Entropy of multiple bonds with restricted valence on the square lattice

Each edge of the infinite square lattice has a bond order from 0 to 2, and the four orders at a vertex must sum to 0, 1 or 3. All such assignments have weight 1. Bound κ = lim Z^(1/N), where Z sums these weights on a rectangle of N vertices, with the outgoing edges free. The entropy per vertex is ln κ.

Bounds are rounded outwards (lower ones down, upper ones up), and the gaps between them come from the printed numbers.

Let λₙ and μₙ be the growth factors of Z per row on an open strip and on a cylinder, with rows of n vertices. Building Z column by column instead uses a matrix S that is symmetric, because the weights are mirror symmetric. Rayleigh's principle for S, with half of a strip as trial vector, gives κ^(n−m) ≥ λₙ/λₘ for even m < n, and tr Sⁿ gives κⁿ ≤ μₙ for even n (Calkin–Wilf).

Each growth factor is the top eigenvalue of a transfer matrix T, in which a row stands for the n edges that lead to the next. Rows equivalent under spatial symmetry form one class. Entry (i, j) sums the weights of all rows of class j that can follow one of class i. Rows that are forbidden, or that nothing can follow, are left out.

With no vertices a row is one free edge, so λ₀ = 3.
Strip of 1, on 0, 1, 2: T = [5 4 2; 4 2 1; 2 1 0] has the characteristic factor x² − 8x − 3, so λ₁ = 4 + √19 ≈ 8.3589.
Strip of 2, on 00, 01, 02, 11, 12, 22: T = [9 14 8 6 6 2; 7 10 5 3 4 1; 4 5 2 2 1 0; 6 6 4 2 2 1; 3 4 1 1 1 0; 2 2 0 1 0 0] maps (34, 24, 12, 17, 9, 5) to (904, 630, 323, 453, 236, 133), so 236/9 ≤ λ₂ ≤ 323/12. Numerically, λ₂ ≈ 26.480.
Cylinder of 2, joined both ways round, on 00, 01, 02, 11, 12, 22: T = [5 2 4 4 0 2; 1 6 1 0 3 0; 2 1 2 1 0 0; 4 0 2 2 0 1; 0 3 0 0 1 0; 2 0 0 1 0 0] maps (8, 3, 3, 5, 1, 2) to (82, 32, 30, 50, 10, 21), so 30/3 ≤ μ₂ ≤ 32/3. Numerically, μ₂ ≈ 10.238.
Strip of 3, on 000, 001, 002, 010, 011, 012, 020, 021, 022, 101, 102, 111, 112, 121, 122, 202, 212, 222: T = [16 26 14 12 20 10 8 12 8 10 12 9 8 4 6 3 2 2; 13 17 10 10 14 7 6 8 5 6 6 4 5 3 3 2 1 1; 7 10 3 5 7 2 4 5 2 3 2 3 1 1 1 0 0 0; 12 20 10 8 12 8 4 8 4 9 8 4 6 4 4 2 2 1; 10 14 7 6 8 5 4 6 4 4 5 3 3 2 3 1 1 1; 5 7 2 4 5 2 2 4 1 3 1 1 1 2 1 0 0 0; 8 12 8 4 8 4 0 0 0 4 6 4 4 0 0 2 1 0; 6 8 5 4 6 4 0 0 0 3 3 2 3 0 0 1 1 0; 4 5 2 2 4 1 0 0 0 1 1 2 1 0 0 0 0 0; 10 12 6 9 8 6 4 6 2 3 4 2 2 2 2 1 1 0; 6 6 2 4 5 1 3 3 1 2 1 1 1 1 0 0 0 0; 9 8 6 4 6 2 4 4 4 2 2 2 2 1 2 1 0 1; 4 5 1 3 3 1 2 3 1 1 1 1 0 1 1 0 0 0; 4 6 2 4 4 4 0 0 0 2 2 1 2 0 0 0 1 0; 3 3 1 2 3 1 0 0 0 1 0 1 1 0 0 0 0 0; 3 4 0 2 2 0 2 2 0 1 0 1 0 0 0 0 0 0; 2 2 0 2 2 0 1 2 0 1 0 0 0 1 0 0 0 0; 2 2 0 1 2 0 0 0 0 0 0 1 0 0 0 0 0 0] maps (198, 138, 70, 140, 99, 51, 79, 57, 32, 97, 49, 71, 36, 41, 23, 25, 18, 13) to (16402, 11466, 5838, 11572, 8236, 4223, 6534, 4731, 2673, 8008, 4093, 5865, 2962, 3373, 1910, 2064, 1481, 1081), so 3373/41 ≤ λ₃ ≤ 2673/32. Numerically, λ₃ ≈ 82.937.
Cylinder of 3, on 000, 001, 002, 011, 012, 022, 111, 112, 122, 222: T = [4 18 6 6 18 3 5 0 6 0; 6 6 8 11 4 4 0 6 0 1; 2 8 2 2 6 0 2 0 1 0; 2 11 2 1 10 1 2 0 3 0; 3 2 3 5 1 1 0 2 0 0; 1 4 0 1 2 0 1 0 0 0; 5 0 6 6 0 3 0 3 0 1; 0 6 0 0 4 0 1 0 1 0; 2 0 1 3 0 0 0 1 0 0; 0 3 0 0 0 0 1 0 0 0] maps (35, 25, 14, 18, 10, 6, 13, 7, 5, 3) to (1075, 779, 425, 538, 317, 186, 409, 208, 145, 88), so 145/5 ≤ μ₃ ≤ 317/10. Numerically, μ₃ ≈ 30.773.

Each eigenvalue lies between a Rayleigh quotient and the largest ratio (Tv)ᵢ/vᵢ of a positive vector (Collatz–Wielandt), and what follows uses those enclosures unrounded, or the exact values. The table takes the best m, and gives the least gap so far in ln κ over the entropy, Δ ≈ 1.14 per vertex.
n | m | κ ≥ | κ ≤ | gap/Δ | time
1 | 0 | 2.7862 | – | – | <0.01 s
2 | 0 | 2.9709 | 3.1997 | 6.5% | <0.01 s
3 | 2 | 3.1320 | – | 1.9% | <0.01 s
4 | 2 | 3.1336 | 3.1354 | 0.050% | <0.01 s
5 | 4 | 3.13506 | – | 0.0095% | <0.01 s
6 | 4 | 3.135083 | 3.135097 | 0.00039% | 0.01 s
7 | 6 | 3.1350950 | – | 5.6×10⁻⁵% | <0.01 s
8 | 6 | 3.135095156 | 3.135095276 | 3.4×10⁻⁶% | 0.1 s
9 | 8 | 3.135095255 | – | 5.9×10⁻⁷% | 0.08 s

Parity matters here: λ₂/λ₁ = 3.168 exceeds κ and μ₃^(1/3) = 3.1337 is below κ.

Altogether 3.135095255 ≤ κ ≤ 3.135095276, so 1.1426595579 ≤ ln κ ≤ 1.1426595647. With activities exp(∓0.0002/2) for state 2, μ₈ gives κ ≤ 3.135032978 and κ ≤ 3.135157579. By convexity, with κ ≥ 3.135095255, its share ρ of the edges obeys 0.099323 ≤ ρ ≤ 0.099397.